Three-index conditions on a few orbitals: triplet CaSe, (8e, 8o)

The bond length is set to 2.70 Å. H is the Coulomb Hamiltonian of 8 electrons in the 8 natural orbitals of a ³B₂ CASSCF/cc-pVDZ solution, with 23 inner orbitals (12 a₁, 1 a₂, 5 b₁, 5 b₂) kept full. This finite model is defined by its integrals in double precision, and its lower bounds say nothing about the continuum.

Orbitals (C2v labels; main atomic weights; outer means beyond the valence shells):
1 (a₁): σ on Se; Se 4s 84%, Se 4p 9%
2 (b₁): Se 4pπ
3 (a₁): σ on Se; Se 4p 83%, Se 4s 12%
4 (b₂): Se 4pπ
5 (a₁): σ on Ca; Ca 4s 79%, Ca 4p 16%
6 (a₁): outer Se dσ
7 (b₁), 8 (b₂): outer Se dπ

The determinant Φ with occupations |22211000⟩ and unpaired spins up lies at −3076.6096 hartree. E is H's lowest triplet eigenvalue, in millihartree (mEh) from there, and −E will be called the correlation energy. On which orbitals must T1 and T2′ be imposed to mend the DQG lower bound?

Energy bounds are rounded outwards (lower ones down, upper ones up). The gaps and percentages that follow come from the printed numbers.

⟨H⟩ is linear in the one- and two-electron density matrices (the moments), so its minimum under conditions that every state obeys is a lower bound, here certified in interval arithmetic. The minimizing moments are called the optimum. With annihilators a, occupations n = a†a and their total N, ⟨B†B⟩ ≥ 0 for any linear combination B of monomials aa (D), a†a† (Q) or a†a (G). For aaa (T1) or a†aa (T2), the three-electron terms cancel in ⟨B†B + BB†⟩ ≥ 0. T2′ is ⟨B†B + CC†⟩ ≥ 0, where C is of type a†aa and B adds single annihilators to it. With S_z = S = 1, the sum rules are ⟨X(N↑ − 5)⟩ = ⟨X(N↓ − 3)⟩ = ⟨XS₊⟩ = 0 for X = 1 or a†a.

Full CI (592 ³B₂ functions) gives a state Ψ with the leading weights |22211000⟩ 0.974, |21111110⟩ 0.0045, |12121001⟩ 0.0032, |22011200⟩ 0.0030, |22011020⟩ 0.0022, |22101101⟩ 0.0022 and occupations 1.993, 1.989, 1.973, 1.000, 1.000, 0.016, 0.016, 0.013. Another triplet lies only about 3.9 mEh higher, so an optimum may resemble a mixture of states more than Ψ. Ψ proves E ≤ −38.4809 and is numerically exact, so a lower bound's gap to that is its own slack. DQG gives E ≥ −46.30 in 1.3 s, a gap of 7.8191 mEh, or 20% of the correlation energy.

Restricted to k orbitals, T1 and T2′ are matrices with one row for each operator, or C(2k,3) + 2k C(2k,2) + 2k rows. The DQG optimum, with (uncertified) occupations 1.988, 1.701, 1.951, 1.304, 1.000, 0.021, 0.019, 0.017, violates them by over 10⁻⁵ on 5 of the 28 pairs, 43 of the 56 triples and 70 of the 70 quadruples of orbitals. An eigenvalue is the least value of a condition's mean square over B with coefficients of norm 1. Each line below adds the conditions on one of the most violated sets to DQG, or on all sets of a size at once, as separate matrices.
orbitals | rows | lowest eigenvalue | E ≥ | DQG gap closed
{2,7} | 32 | −0.0013 | −46.29 | 0.1%
{1,4} | 32 | −0.00050 | −46.30 | 0%
{2,3,7} | 116 | −0.0022 | −46.24 | 0.8%
{1,3,6} | 116 | −0.0019 | −46.12 | 2.3%
{2,4,7} | 116 | −0.0018 | −46.26 | 0.5%
{2,4,7,8} | 288 | −0.0053 | −45.43 | 11%
{2,3,6,7} | 288 | −0.0037 | −45.75 | 7.0%
{1,2,3,7} | 288 | −0.0029 | −45.94 | 4.6%
{2,3,7,8} | 288 | −0.0027 | −46.13 | 2.2%
all pairs | 896 | – | −46.29 | 0.1%
all triples | 6496 | – | −45.87 | 5.5%

Now grow the best of those quadruples, 2, 4 [Se 4pπ] and 7, 8 [outer Se dπ], by adding each time the orbital that exposes the lowest eigenvalue. The DQG optimum violates T1 on the set. For B = a₇↑a₂↓a₂↑ (braces are anticommutators), {B†, B} = n₂↑n₂↓n₇↑ + (1−n₂↑)(1−n₂↓)(1−n₇↑) = 1 − n₂↑ − n₂↓ − n₇↑ + n₂↑n₂↓ + n₂↑n₇↑ + n₂↓n₇↑ has the mean 0.0026 in Ψ, but −0.0012 in that optimum.
The DQG optimum violates T2′ on the set. For B = a†₄↓a₇↑a₂↑, {B†, B} = n₂↑(1−n₄↓)n₇↑ + (1−n₂↑)n₄↓(1−n₇↑) = n₄↓ − n₂↑n₄↓ + n₂↑n₇↑ − n₄↓n₇↑ has the mean 0.0025 in Ψ, but −0.0018 in that optimum. With 288 rows on {2,4,7,8} (1.5 s), E ≥ −45.43: 11% of the DQG gap is closed.

Adding orbital 1, 3, 5 or 6 would expose an eigenvalue of −0.0012, −0.0012, −0.00020 or −0.0015, so 6 [outer Se dσ] is next. The previous optimum violates T1 on the enlarged set. For B = a₈↑a₆↑a₄↑, {B†, B} = n₄↑n₆↑n₈↑ + (1−n₄↑)(1−n₆↑)(1−n₈↑) = 1 − n₄↑ − n₆↑ − n₈↑ + n₄↑n₆↑ + n₄↑n₈↑ + n₆↑n₈↑ has the mean 0.0001 in Ψ, but −0.0005 in that optimum.
The previous optimum violates T2′ on the enlarged set. Take B₁ = a†₆↓a₈↑a₇↓, B₂ = a†₇↑a₈↑a₆↑ and B₃ = a†₂↑a₆↑a₄↑, with {B₁†, B₃} = 0.
rounded mean of | Ψ | optimum
{B₁†, B₁} = (1−n₆↓)n₇↓n₈↑ + n₆↓(1−n₇↓)(1−n₈↑) = n₆↓ − n₆↓n₇↓ − n₆↓n₈↑ + n₇↓n₈↑ | 0.00582 | 0.00685
{B₂†, B₂} = n₆↑(1−n₇↑)n₈↑ + (1−n₆↑)n₇↑(1−n₈↑) | 0.00714 | 0.00659
{B₃†, B₃} = (1−n₂↑)n₄↑n₆↑ + n₂↑(1−n₄↑)(1−n₆↑) | 0.00345 | 0.00559
{B₁†, B₂} = [n₈↑ + (1−n₈↑)]a†₇↑a†₇↓a₆↓a₆↑ = a†₇↑a†₇↓a₆↓a₆↑ | 0.00343 | 0.00417
{B₂†, B₃} = −[n₆↑ + (1−n₆↑)]a†₂↑a†₈↑a₇↑a₄↑ = −a†₂↑a†₈↑a₇↑a₄↑ | 0.00376 | 0.00526
For B = B₁ − 2B₂ + 2B₃, the last column gives ⟨B†B + BB†⟩ = 0.00685 + 4×0.00659 + 4×0.00559 − 4×0.00417 − 8×0.00526 = −0.00319, against 0.00438 in Ψ. With 580 rows on {2,4,6,7,8} (1.9 s), E ≥ −45.20: 14% of the DQG gap is closed.

Adding orbital 1, 3 or 5 would expose an eigenvalue of −0.0026, −0.0030 or −0.00048, so 3 [σ on Se] is next. The previous optimum violates T1 on the enlarged set. Take B₁ = a₇↑a₃↓a₃↑, B₂ = a₆↑a₃↓a₂↑ and B₃ = a₈↓a₄↑a₂↑, with {B₁†, B₃} = 0.
rounded mean of | Ψ | optimum
{B₁†, B₁} = n₃↑n₃↓n₇↑ + (1−n₃↑)(1−n₃↓)(1−n₇↑) = 1 − n₃↑ − n₃↓ − n₇↑ + n₃↑n₃↓ + n₃↑n₇↑ + n₃↓n₇↑ | 0.0089 | 0.0080
{B₂†, B₂} = n₂↑n₃↓n₆↑ + (1−n₂↑)(1−n₃↓)(1−n₆↑) | 0.0053 | 0.0055
{B₃†, B₃} = n₂↑n₄↑n₈↓ + (1−n₂↑)(1−n₄↑)(1−n₈↓) | 0.0037 | 0.0040
{B₁†, B₂} = [n₃↓ + (1−n₃↓)]a†₃↑a†₇↑a₆↑a₂↑ = a†₃↑a†₇↑a₆↑a₂↑ | 0.0041 | 0.0046
{B₂†, B₃} = [n₂↑ + (1−n₂↑)]a†₃↓a†₆↑a₈↓a₄↑ = a†₃↓a†₆↑a₈↓a₄↑ | −0.0026 | −0.0043
For B = B₁ − 2B₂ − 2B₃, the last column gives ⟨B†B + BB†⟩ = 0.0080 + 4×0.0055 + 4×0.0040 − 4×0.0046 − 8×0.0043 = −0.0068, against 0.0077 in Ψ.
The previous optimum violates T2′ on the enlarged set. Take B₁ = a†₈↓a₆↑a₄↑ and B₂ = a†₈↓a₈↑a₃↑.
rounded mean of | Ψ | optimum
{B₁†, B₁} = n₄↑n₆↑(1−n₈↓) + (1−n₄↑)(1−n₆↑)n₈↓ = n₈↓ + n₄↑n₆↑ − n₄↑n₈↓ − n₆↑n₈↓ | 0.0065 | 0.0075
{B₂†, B₂} = n₃↑n₈↑(1−n₈↓) + (1−n₃↑)(1−n₈↑)n₈↓ | 0.0031 | 0.0015
{B₁†, B₂} = [(1−n₈↓) + n₈↓]a†₄↑a†₆↑a₈↑a₃↑ = a†₄↑a†₆↑a₈↑a₃↑ | 0.0034 | 0.0040
In the last column the cross term's size exceeds the Cauchy–Schwarz limit √(0.0075×0.0015) = 0.0034. For B = B₁ − 2B₂, ⟨B†B + BB†⟩ = 0.0075 + 4×0.0015 − 4×0.0040 = −0.0025, against 0.0053 in Ψ. With 1,024 rows on {2,3,4,6,7,8} (2.9 s), E ≥ −43.35: 38% of the DQG gap is closed.

Adding orbital 1 or 5 would expose an eigenvalue of −0.0094 or −0.0010, so 1 [σ on Se] is next. With 1,652 rows on {1,2,3,4,6,7,8} (6.5 s), E ≥ −39.252: 90% of the DQG gap is closed.

Orbital 5 [σ on Ca] comes last. With 2,496 rows on {1,2,3,4,5,6,7,8} (17 s), E ≥ −38.5860: 99% of the DQG gap is closed, and 0.1051 mEh (0.27% of the correlation energy) is left.

So 7 of the 8 orbitals, with 66% of the rows, bring 91% of what all 8 gain.